Local energies for hard-core bosons on a graph of seven sites and nine bonds

The bonds ⟨ij⟩ are 1–2, 1–3, 2–4, 2–5, 2–6, 3–5, 3–6, 3–7, 4–7. N bosons, at most one to a site, have H = Σ [V nᵢnⱼ − t(bᵢ†bⱼ + bⱼ†bᵢ)]. Enclose the lowest eigenvalue E₀ for
  (a) N = 4; t = 1; V = 1
  (b) N = 4; t = 2 on 2–4, 3–7, 4–7 and 1 elsewhere; V = 2 on 4–7 and −4 elsewhere
  (c) N = 4; t = 2; V = 1

Bounds are rounded outwards (lower ones down, upper ones up). Percentages come from the rounded numbers as printed.

(a) No off-diagonal element is positive, so by Perron–Frobenius some ground state is nonnegative and has every symmetry. Up to the site permutations (1 5 6), (1 5) and (2 3)(4 7), the amplitudes (with their weights) are ψ₁ on 1111000 (6), ψ₂ on 1110100 (3), ψ₃ on 1101100 (6), ψ₄ on 1101001 (6), ψ₅ on 1100110 (2), ψ₆ on 1100101 (6), ψ₇ on 1001110 (2), ψ₈ on 1001101 (3), ψ₉ on 0111001 (1). The weight w counts the configurations that share an amplitude. H is symmetric for the squared norm Σ wψ², and ⟨H⟩ = Σ wψ(Hψ)/Σ wψ². On the amplitudes, H acts as
  (Hψ)₁ = 2ψ₁ − 2ψ₃ − ψ₄ − 2ψ₆
  (Hψ)₂ = 4ψ₂ − 2ψ₅ − 2ψ₆
  (Hψ)₃ = −2ψ₁ + 3ψ₃ − ψ₆ − ψ₇
  (Hψ)₄ = −ψ₁ + 3ψ₄ − 2ψ₈ − ψ₉
  (Hψ)₅ = −3ψ₂ + 3ψ₅ − ψ₇
  (Hψ)₆ = −2ψ₁ − ψ₂ − ψ₃ + 2ψ₆ − ψ₇ − ψ₈
  (Hψ)₇ = −3ψ₃ − ψ₅ − 3ψ₆ − ψ₇
  (Hψ)₈ = −4ψ₄ − 2ψ₆ + ψ₈
  (Hψ)₉ = −6ψ₄ + 3ψ₉
The row sums are −3, 0, −1, −1, −1, −4, −8, −5, −3, so E₀ ≥ −8 (Gershgorin).

For any positive ψ, the lowest level is a weighted average of the entry-by-entry ratios Hψ/ψ, as the overlap of ψ with that nonnegative ground state shows. So the least ratio is a lower bound (Barta), while ⟨H⟩ is an upper bound. ψ = (2, 2, 2, 1, 2, 3, 6, 2, 1) gives Hψ = (−7, −2, −7, −4, −6, −10, −23, −8, −3), with ratios of about −3.5, −1, −3.5, −4, −3, −3.33, −3.83, −4, −3. The least gives E₀ ≥ −4, and ⟨H⟩ = (−84 − 12 − 84 − 24 − 24 − 180 − 276 − 48 − 3)/(24 + 12 + 24 + 6 + 8 + 54 + 72 + 12 + 1) = −245/71 ≤ −3.4507.

ψ = (5, 3, 5, 3, 4, 7, 15, 6, 3) gives Hψ = (−17, −10, −17, −11, −12, −25, −55, −20, −9), with ratios of about −3.4, −3.33, −3.4, −3.67, −3, −3.57, −3.67, −3.33, −3. The least gives E₀ ≥ −11/3 ≥ −3.6667, and ⟨H⟩ = (−510 − 90 − 510 − 198 − 96 − 1050 − 1650 − 360 − 27)/(150 + 27 + 150 + 54 + 32 + 294 + 450 + 108 + 9) = −4491/1274 ≤ −3.5251.

Hence −3.6667 ≤ E₀ ≤ −3.5251, a gap of 4.0% of the trial energy's depth below the best unsymmetrized configuration (at 0). Numerically (uncertified) E₀ ≈ −3.5303, so the lower bound has 96% of the slack.

(b) Now
  (Hψ)₁ = −14ψ₁ − 2ψ₃ − 2ψ₄ − 2ψ₆
  (Hψ)₂ = −16ψ₂ − 2ψ₅ − 4ψ₆
  (Hψ)₃ = −2ψ₁ − 12ψ₃ − 2ψ₆ − ψ₇
  (Hψ)₄ = −2ψ₁ − 6ψ₄ − 2ψ₈ − ψ₉
  (Hψ)₅ = −3ψ₂ − 12ψ₅ − 2ψ₇
  (Hψ)₆ = −2ψ₁ − 2ψ₂ − 2ψ₃ − 8ψ₆ − ψ₇ − 2ψ₈
  (Hψ)₇ = −3ψ₃ − 2ψ₅ − 3ψ₆ − 2ψ₇
  (Hψ)₈ = −4ψ₄ − 4ψ₆ + 2ψ₈
  (Hψ)₉ = −6ψ₄ − 6ψ₉
The row sums are −20, −22, −17, −11, −17, −17, −10, −6, −12, so E₀ ≥ −22.

ψ = (2, 4, 2, 1, 2, 2, 1, 1, 1) gives Hψ = (−38, −76, −33, −13, −38, −35, −18, −10, −12), with ratios −19, −19, −16.5, −13, −19, −17.5, −18, −10, −12. The least gives E₀ ≥ −19, and ⟨H⟩ = (−456 − 912 − 396 − 78 − 152 − 420 − 36 − 30 − 12)/(24 + 48 + 24 + 6 + 8 + 24 + 2 + 3 + 1) = −89/5 = −17.8.

ψ = (7, 20, 5, 2, 11, 7, 4, 2, 1) gives Hψ = (−126, −370, −92, −31, −200, −128, −66, −32, −18), with ratios of about −18, −18.5, −18.4, −15.5, −18.18, −18.29, −16.5, −16, −18. The least gives E₀ ≥ −37/2 = −18.5, and ⟨H⟩ = (−5292 − 22200 − 2760 − 372 − 4400 − 5376 − 528 − 192 − 18)/(294 + 1200 + 150 + 24 + 242 + 294 + 32 + 12 + 1) ≤ −18.2916.

Hence −18.5 ≤ E₀ ≤ −18.2916, a gap of 9.1% of the trial energy's depth below the best unsymmetrized configuration (at −16). Numerically E₀ ≈ −18.3221, so the lower bound has 85% of the slack.

(c) Now
  (Hψ)₁ = ψ₁ − 4ψ₃ − 2ψ₄ − 4ψ₆
  (Hψ)₂ = 4ψ₂ − 4ψ₅ − 4ψ₆
  (Hψ)₃ = −4ψ₁ + 3ψ₃ − 2ψ₆ − 2ψ₇
  (Hψ)₄ = −2ψ₁ + 3ψ₄ − 4ψ₈ − 2ψ₉
  (Hψ)₅ = −6ψ₂ + 3ψ₅ − 2ψ₇
  (Hψ)₆ = −4ψ₁ − 2ψ₂ − 2ψ₃ + 2ψ₆ − 2ψ₇ − 2ψ₈
  (Hψ)₇ = −6ψ₃ − 2ψ₅ − 6ψ₆ − 2ψ₇
  (Hψ)₈ = −8ψ₄ − 4ψ₆ + ψ₈
  (Hψ)₉ = −12ψ₄ + 3ψ₉
The row sums are −9, −4, −5, −5, −5, −10, −16, −11, −9, so E₀ ≥ −16.

ψ = (3, 2, 3, 2, 2, 4, 6, 3, 2) gives Hψ = (−29, −16, −23, −16, −18, −32, −58, −29, −18), with ratios of about −9.67, −8, −7.67, −8, −9, −8, −9.67, −9.67, −9. The least gives E₀ ≥ −29/3 ≥ −9.6667, and ⟨H⟩ = (−522 − 96 − 414 − 192 − 72 − 768 − 696 − 261 − 36)/(54 + 12 + 54 + 24 + 8 + 96 + 72 + 27 + 4) = −1019/117 ≤ −8.7094.

ψ = (9, 6, 8, 6, 6, 11, 18, 10, 6) gives Hψ = (−79, −44, −70, −52, −54, −98, −162, −82, −54), with ratios of about −8.78, −7.33, −8.75, −8.67, −9, −8.91, −9, −8.2, −9. The least gives E₀ ≥ −9, and ⟨H⟩ = (−4266 − 792 − 3360 − 1872 − 648 − 6468 − 5832 − 2460 − 324)/(486 + 108 + 384 + 216 + 72 + 726 + 648 + 300 + 36) = −4337/496 ≤ −8.7439.

Hence −9 ≤ E₀ ≤ −8.7439, a gap of 2.9% of the trial energy's depth below the best unsymmetrized configuration (at 0). Numerically E₀ ≈ −8.7574, so the lower bound has 95% of the slack.